A lower bound worked in full for SiCN with N–C–Si at 90°, (3e, 4o)

The model geometry is linear, with these bond lengths in Å: C–N 1.17; Si–C 1.85. From there the angle N–C–Si is set to 90°. H is the Coulomb Hamiltonian of 3 electrons in the 4 natural orbitals of a ²A′ CASSCF/cc-pVDZ solution, with 12 inner orbitals (11 a′, 1 a″) kept full.

Orbitals (Cs labels; main atomic weights; outer means beyond the valence shells):
1 (a″): π(C–N); N 2p 54%, C 2p 40%
2 (a′): on Si; Si 3p 85%, C 2p 9%
3 (a″): π*(C–N); C 2p 49%, N 2p 45%
4 (a″): outer

With E_pq = Σ_σ a†_pσ a_qσ, and leaving out the constant energy of the nuclei and inner orbitals, H = Σ h_pq E_pq + ½ Σ (pq|rs)(E_pq E_rs − δ_qr E_ps). The integrals below, rounded to whole millihartrees (mEh), define this finite model, whose lower bounds say nothing about the continuum. Those not related to them by permutation symmetry are zero.
h₁₁ = −1286, h₂₂ = −777, h₃₃ = −880, h₄₄ = −394, h₁₃ = 46, h₁₄ = 101, h₃₄ = 13
(11|11) = 513, (22|22) = 337, (33|33) = 546, (44|44) = 392, (11|22) = 251, (11|33) = 515, (11|44) = 427, (22|33) = 256, (22|44) = 259, (33|44) = 426
(12|12) = 3, (13|13) = 149, (14|14) = 74, (23|23) = 5, (24|24) = 6, (34|34) = 43
(11|13) = −63, (11|14) = −100, (11|34) = −16, (12|23) = 2, (12|24) = 1, (13|14) = −1, (13|22) = 18, (13|33) = −63, (13|34) = −42, (13|44) = −12, (14|22) = −6, (14|33) = −105, (14|34) = 17, (14|44) = −74, (22|34) = 3, (23|24) = 1, (33|34) = −18, (34|44) = −26

Enclose its lowest doublet energy E by a trial state and a certificate short enough to check.

Energy bounds are rounded outwards (lower ones down, upper ones up), and floors on eigenvalues and the certificate's constant are rounded down. Gaps come from the printed energies.

The determinant Φ with occupations |2100⟩ has E₀ = 2h₁₁ + h₂₂ + (11|11) + 2(11|22) − (12|12) = −2337. These orthogonal functions have its spin:
E₃₁²Φ/2, with coupling to Φ (13|13) = 149, lies −2h₁₁ + 2h₃₃ − (11|11) + (33|33) − 2(11|22) + 2(22|33) + (12|12) − (23|23) = 853 above it
E₄₁²Φ/2, with coupling to Φ (14|14) = 74, lies −2h₁₁ + 2h₄₄ − (11|11) + (44|44) − 2(11|22) + 2(22|44) + (12|12) − (24|24) = 1676 above it
On Φ and these, H − E₀ has the lower triangle [0; 149, 853; 74, 43, 1676]. The coefficients 1, −0.17, −0.04 give E ≤ −2337 − 28.6619/1.0305 ≤ −2364.81. Full CI, which is numerically exact, gives E ≤ −2364.852, so the correlation energy E₀ − E is 27.852 mEh.

On 3 electrons, H is a sum over pairs of K = (h + h′)/2 + v, where h and h′ act on the pair's two electrons and v is their repulsion. A doublet has on average 1.5 singlet and 1.5 triplet pairs. Each costs at least K's lowest eigenvalue for its spin (the D condition). The normalized pair 11 has 2×(−1286)/2 + 513 = −773.0, and 12 has (−1286 − 777)/2 + 251 ± 3. Here are K's blocks, as rounded lower triangles, each with a floor on its eigenvalues that was proved by exact elimination.
Singlet 11, 13, 14, 22, 33, 34, 44: [−773.0; −56.6, −419.0; −70.0, −10.5, −339.0; 3.0, 2.8, 1.4, −440.0; 149.0, −56.6, −59.4, 5.0, −334.0; −1.4, −96.5, 28.0, 1.4, −16.3, −168.0; 74.0, 24.0, −33.2, 6.0, 43.0, −27.6, −2.0] ≥ −832.0
Singlet 12, 23, 24: [−777.5; 43.0, −567.5; 45.5, 10.5, −320.5] ≥ −789.9
Triplet 12, 23, 24: [−783.5; −39.0, −577.5; −43.5, 8.5, −332.5] ≥ −794.4
Triplet 13, 14, 34: [−717.0; −8.5, −487.0; 12.5, −6.0, −254.0] ≥ −717.7
So E ≥ −1.5×832.0 − 1.5×794.4 = −2439.6, a gap of 268% of the correlation energy.

Holes give the Q condition. The full shell has the Fock elements F₁₁ = −1286 + 513 + 2×251 − 3 + 2×515 − 149 + 2×427 − 74 = 1387, F₂₂ = −777 + 337 + 2×251 − 3 + 2×256 − 5 + 2×259 − 6 = 1078, F₃₃ = −880 + 546 + 2×515 − 149 + 2×256 − 5 + 2×426 − 43 = 1863, F₄₄ = −394 + 392 + 2×427 − 74 + 2×259 − 6 + 2×426 − 43 = 2099, F₁₃ = −87, F₁₄ = −254 and F₃₄ = −57, and the energy tr(h + F) = 3090. Its 5 holes have −F for h and the same repulsion, and form 4 singlet and 6 triplet pairs.
Singlet 11, 13, 14, 22, 33, 34, 44: [−180.5; −58.3, −148.5; −51.6, −2.8, −370.5; 3.0, 2.8, 1.4, −202.0; 149.0, −58.3, −59.4, 5.0, −385.5; −1.4, −83.5, 26.8, 1.4, −5.3, −521.5; 74.0, 24.0, −14.8, 6.0, 43.0, −16.6, −657.5] ≥ −673.8
Singlet 12, 23, 24: [−362.3; 41.8, −474.3; 58.5, 18.3, −529.3] ≥ −548.2
Triplet 12, 23, 24: [−368.3; −37.8, −484.3; −56.5, 16.3, −541.3] ≥ −558.5
Triplet 13, 14, 34: [−446.5; −0.8, −518.5; −0.5, −7.3, −607.5] ≥ −608.1
So E ≥ 3090 − 4×673.8 − 6×608.1 = −3253.8, a gap of 3192%.

Subtracting squares first does better. Let γ_pq = ⟨E_pq⟩ and Γ_pq,rs = Σ_στ ⟨a†_pσ a†_qτ a_sτ a_rσ⟩ = Γ_qp,sr = Γ_rs,pq in a real state, so that ⟨H⟩ = Σ h_pq γ_pq + ½ Σ (pr|qs) Γ_pq,rs. ‖B‖² is ⟨B†B⟩ summed over any spin components, P†_pq = a†_p↑a†_q↓ + a†_q↑a†_p↓ (one term if p = q), and σ_pq = a†_p σ a_q with Pauli's matrices.
s₁ = ‖σ₁₄ + 0.22σ₁₁ − 0.04σ₄₁‖² = 0.15γ₁₁ + 3γ₄₄ + 1.32γ₁₄ − 0.1452Γ₁₁,₁₁ − 2.0032Γ₁₄,₁₄ − 1.0016Γ₁₄,₄₁ − 1.2672Γ₁₁,₁₄ + 0.24Γ₁₁,₄₄
s₂ = ‖σ₁₃ − 0.17σ₃₁ − 0.02σ₂₂‖² = 0.0867γ₁₁ + 0.0012γ₂₂ + 3γ₃₃ − 2.0578Γ₁₃,₁₃ − 1.0289Γ₁₃,₃₁ − 0.0012Γ₂₂,₂₂ + 1.02Γ₁₁,₃₃ + 0.0664Γ₁₂,₂₃ + 0.0332Γ₁₂,₃₂
s₃ = ‖P†₁₁ + 0.17P†₃₃ − 0.16P†₁₃ + 0.04P†₄₄‖² = 1.0817 − 1.0256γ₁₁ − 0.0545γ₃₃ − 0.0016γ₄₄ + 0.3744γ₁₃ + 0.5Γ₁₁,₁₁ + 0.0256Γ₁₃,₁₃ + 0.0256Γ₁₃,₃₁ + 0.01445Γ₃₃,₃₃ + 0.0008Γ₄₄,₄₄ − 0.32Γ₁₁,₁₃ + 0.17Γ₁₁,₃₃ + 0.04Γ₁₁,₄₄ − 0.0544Γ₁₃,₃₃ − 0.0128Γ₁₃,₄₄ + 0.0068Γ₃₃,₄₄
s₄ = ‖σ₁₁ − 0.22σ₁₄ + 0.01σ₄₁‖² = 3.0003γ₁₁ + 0.1452γ₄₄ − 1.32γ₁₄ − 3Γ₁₁,₁₁ − 0.097Γ₁₄,₁₄ − 0.0485Γ₁₄,₄₁ + 1.26Γ₁₁,₁₄ + 0.0132Γ₁₁,₄₄

In ⟨H⟩ − 171.3s₁ − 47s₂ − 425.8s₃ − 38.6s₄, these coefficients change:
constant: −1.0817×425.8 ≥ −460.59
γ₁₁: −1286 − 0.15×171.3 − 0.0867×47 + 1.0256×425.8 − 3.0003×38.6 ≈ −994.88
γ₂₂: −777 − 0.0012×47 ≈ −777.06
γ₃₃: −880 − 3×47 + 0.0545×425.8 ≈ −997.79
γ₄₄: −394 − 3×171.3 + 0.0016×425.8 − 0.1452×38.6 ≈ −912.82
γ₁₃: 92 − 0.3744×425.8 ≈ −67.42
γ₁₄: 202 − 1.32×171.3 + 1.32×38.6 ≈ 26.84
Γ₁₁,₁₁: 256.5 + 0.1452×171.3 − 0.5×425.8 + 3×38.6 ≈ 184.27
Γ₁₃,₁₃: 515 + 2.0578×47 − 0.0256×425.8 ≈ 600.82
Γ₁₃,₃₁: 149 + 1.0289×47 − 0.0256×425.8 ≈ 186.46
Γ₁₄,₁₄: 427 + 2.0032×171.3 + 0.097×38.6 ≈ 773.89
Γ₁₄,₄₁: 74 + 1.0016×171.3 + 0.0485×38.6 ≈ 247.45
Γ₂₂,₂₂: 168.5 + 0.0012×47 ≈ 168.56
Γ₃₃,₃₃: 273 − 0.01445×425.8 ≈ 266.85
Γ₄₄,₄₄: 196 − 0.0008×425.8 ≈ 195.66
Γ₁₁,₁₃: −126 + 0.32×425.8 ≈ 10.26
Γ₁₁,₁₄: −200 + 1.2672×171.3 − 1.26×38.6 ≈ −31.56
Γ₁₁,₃₃: 149 − 1.02×47 − 0.17×425.8 ≈ 28.67
Γ₁₁,₄₄: 74 − 0.24×171.3 − 0.04×425.8 − 0.0132×38.6 ≈ 15.35
Γ₁₂,₂₃: 4 − 0.0664×47 ≈ 0.88
Γ₁₂,₃₂: 36 − 0.0332×47 ≈ 34.44
Γ₁₃,₃₃: −126 + 0.0544×425.8 ≈ −102.84
Γ₁₃,₄₄: 34 + 0.0128×425.8 ≈ 39.45
Γ₃₃,₄₄: 43 − 0.0068×425.8 ≈ 40.1
Sharing each, unrounded, among its equal moments gives new integrals, and a new K.
Singlet 11, 13, 14, 22, 33, 34, 44: [−626.34; −16.58, −209.06; −12.83, −10.50, 67.49; 3.00, 2.83, 1.41, −439.94; 28.67, −96.55, −59.40, 5.00, −464.10; −1.41, −140.29, −11.85, 1.41, −16.26, −486.31; 15.35, 27.90, −95.16, 6.00, 40.10, −27.58, −521.50] ≥ −632.09
Singlet 12, 23, 24: [−631.97; 0.80, −626.43; 1.71, 10.50, −579.94] ≥ −632.09
Triplet 12, 23, 24: [−637.97; 0.07, −636.43; 0.29, 8.50, −591.94] ≥ −638.01
Triplet 13, 14, 34: [−581.98; −8.50, −427.41; 56.29, −45.85, −572.31] ≥ −636.77
So E ≥ −460.59 − 1.5×632.09 − 1.5×638.01 = −2365.74, a gap of 3.2%, and with the short trial state −2365.74 ≤ E ≤ −2364.81.

What each square buys, with the weights optimized afresh each time:
square | E ≥ with those up to it | E ≥ with all but it
s₁ | −2411.7 | −2402.7
s₂ | −2404.8 | −2370.9
s₃ | −2402.9 | −2404.8
s₄ | −2365.7 | −2402.9

A semidefinite program over all squares of aa, a†a† and a†a (DQG) certifies −2364.885 (a gap of 0.12%, in 0.01 s). Adding T1 and T2′, the sums of two squares of cubic operators whose three-electron terms cancel, gives −2364.853 (exact but for rounding).